Handy–Bessis bounds for the well exp(3x) − 10 exp(x) + 20 exp(−x) + 0.25 exp(−2x)

A particle on the whole line has H = p² + V, with V = exp(3x) − 10 exp(x) + 20 exp(−x) + 0.25 exp(−2x) and ħ = 2m = 1. Bound the lowest level, E₀.

Bounds, including derived ones, are rounded outwards (lower ones down, upper ones up). Widths and widening factors come from the printed numbers.

In z = eˣ the potential is z³ − 10z + 20z⁻¹ + 0.25z⁻², and a prime is d/dx = z d/dz. The lowest state has no node, so μₜ = ∫zᵗψ dx are the moments of a positive measure. For a test function h, (H − E)h = R with
  R = −h″ + (z³ − 10z + 20z⁻¹ + 0.25z⁻² − E)h.
At E = E₀, ∫Rψ dx = 0. Taking h = zᵗ for any integer t gives
  μₜ₊₃ − 10μₜ₊₁ − [t² + E]μₜ + 20μₜ₋₁ + 0.25μₜ₋₂ = 0
With μ₀ = 1, in terms of E, μ₁, μ₋₁, μ₂ and μ₋₂,
  μ₃ = E + 10μ₁ − 20μ₋₁ − 0.25μ₋₂
  μ₋₃ = 40 + 4μ₋₁ + 4Eμ₋₁ − 4μ₂ − 80μ₋₂
  μ₄ = −20 + μ₁ + Eμ₁ − 0.25μ₋₁ + 10μ₂
  μ₋₄ = −3200 − 4μ₁ − 280μ₋₁ − 320Eμ₋₁ + 320μ₂ + 6416μ₋₂ + 4Eμ₋₂

Their Hankel matrix must be positive, also when weighted by z. Where that fails, some h has R > 0, which the integral above forbids at E₀. At E = 0,
  h = 2z² − 20z + 67 − 74z⁻¹ + 30z⁻² + z⁻³
  h″ = 8z² − 20z − 74z⁻¹ + 120z⁻² + 9z⁻³
  R = 2z⁵ − 20z⁴ + 47z³ + 118z² − 580z + 341.5 + 1109z⁻¹ − 1593.25z⁻² + 572.5z⁻³ + 27.5z⁻⁴ + 0.25z⁻⁵
R is positive for z > 0, with minimum 1.5 at z ≈ 2.22. As h > 0 too, the local energy E + R/h exceeds E, and E₀ > 0 (Barta).
At E = 2,
  h = 0.1z³ − 0.4z² − 2.86z + 18.733 − 32.08z⁻¹ + 24z⁻² − 8z⁻³ + z⁻⁴
  h″ = 0.9z³ − 1.6z² − 2.86z − 32.08z⁻¹ + 96z⁻² − 72z⁻³ + 16z⁻⁴
  R = 0.1z⁶ − 0.4z⁵ − 3.86z⁴ + 21.633z³ + 0.92z² − 162.725z + 218.034 + 231.185z⁻¹ − 700.91675z⁻² + 549.98z⁻³ − 172z⁻⁴ + 18z⁻⁵ + 0.25z⁻⁶
R is positive for z > 0, with minimum 0.018 at z ≈ 2.11. Also h > 0, so E₀ > 2.
At E = 14,
  h = 5z³ − 100z² + 710z − 2050 + 2300z⁻¹ − 1100z⁻² + 200z⁻³ + z⁻⁴
  h″ = 45z³ − 400z² + 710z + 2300z⁻¹ − 4400z⁻² + 1800z⁻³ + 16z⁻⁴
  R = 5z⁶ − 100z⁵ + 660z⁴ − 1165z³ − 2900z² + 6751.25z + 20075 − 64321.5z⁻¹ + 63287.5z⁻² − 26035z⁻³ + 3695z⁻⁴ + 70z⁻⁵ + 0.25z⁻⁶
R is positive for z > 0, with minimum 15 at z ≈ 0.959. Here h changes sign at z ≈ 0.828 and 3.57. Kept only where h < 0, so that hR < 0, the test function is a trial state of energy below E, so E₀ < 14.
The table has the best bounds found as more moments are used, each with an exactly checked h. Diagonalization guides the search for E. The interval's width is relative to the first excitation energy, E₁ − E₀ ≈ 11.8.

moments | matrix size | E₀ | width | seconds
z⁻³ to z³ | 4 | ≥ −2.3 | — | 0.03
z⁻⁴ to z⁴ | 5 | ≥ −1.9 | — | 0.04
z⁻⁵ to z⁵ | 6 | ≥ 1.2 | — | 0.09
z⁻⁶ to z⁶ | 7 | [2.3, 10.8] | 0.72 | 0.06
z⁻⁷ to z⁷ | 8 | [2.5, 5.7] | 0.27 | 0.08
z⁻⁸ to z⁸ | 9 | [3.63, 5.7] | 0.18 | 0.1
z⁻¹⁰ to z¹⁰ | 11 | [4.00, 4.24] | 0.020 | 0.1
z⁻¹² to z¹² | 13 | [4.043, 4.115] | 0.0061 | 0.2
z⁻¹⁴ to z¹⁴ | 15 | [4.079, 4.0911] | 0.0010 | 0.3
z⁻¹⁶ to z¹⁶ | 17 | [4.0883, 4.0897] | 1.2×10⁻⁴ | 0.4

With moments from z⁻¹⁰ to z¹⁰: leaving out the matrix weighted by z widens the interval to [3.87, 4.55], by a factor of 2.8.

E₀ is concave in the coefficient of z³ in V, with slope ⟨z³⟩. The same method gives E₀ ≥ 3.7717 at 0.97 and E₀ ≥ 4.3944 at 1.03. The chords to E₀ ≤ 4.0897 at 1 put ⟨z³⟩ in [10.15, 10.60], and diagonalization gives 10.37.

Let E* be the lowest level for V = exp(3x) − 5 exp(x) + 20 exp(−x) + 0.25 exp(−2x). With test functions h,
  R = −h″ + (z³ − 5z + 20z⁻¹ + 0.25z⁻² − E)h
  μₜ₊₃ − 5μₜ₊₁ − [t² + E]μₜ + 20μₜ₋₁ + 0.25μₜ₋₂ = 0
  μ₃ = E + 5μ₁ − 20μ₋₁ − 0.25μ₋₂
  μ₋₃ = 20 + 4μ₋₁ + 4Eμ₋₁ − 4μ₂ − 80μ₋₂
  μ₄ = −20 + μ₁ + Eμ₁ − 0.25μ₋₁ + 5μ₂
At E = 10,
  h = 3z² − 30z + 97 − 90z⁻¹ + 30z⁻² + z⁻³
  h″ = 12z² − 30z − 90z⁻¹ + 120z⁻² + 9z⁻³
  R = 3z⁵ − 30z⁴ + 82z³ + 18z² − 65z − 1118.25 + 2772.5z⁻¹ − 2200.75z⁻² + 558.5z⁻³ + 27.5z⁻⁴ + 0.25z⁻⁵
R is positive for z > 0, with minimum 2.1 at z ≈ 1.87. Also h > 0, so E* > 10.
At E = 20,
  h = 30z³ − 500z² + 3100z − 8210 + 8750z⁻¹ − 4000z⁻² + 700z⁻³ + z⁻⁴
  h″ = 270z³ − 2000z² + 3100z + 8750z⁻¹ − 16000z⁻² + 6300z⁻³ + 16z⁻⁴
  R = 30z⁶ − 500z⁵ + 2950z⁴ − 6580z³ + 5850z² − 38042.5z + 183025 − 327174z⁻¹ + 265447.5z⁻² − 98117.5z⁻³ + 12964z⁻⁴ + 195z⁻⁵ + 0.25z⁻⁶
R is positive for z > 0, with minimum 20 at z ≈ 0.956. Here h changes sign at z ≈ 0.827 and 3.56, so E* < 20.
Moments from z⁻¹⁶ to z¹⁶ put E* in [13.5696, 13.57085], and E* − E₀ in [9.47990, 9.48255].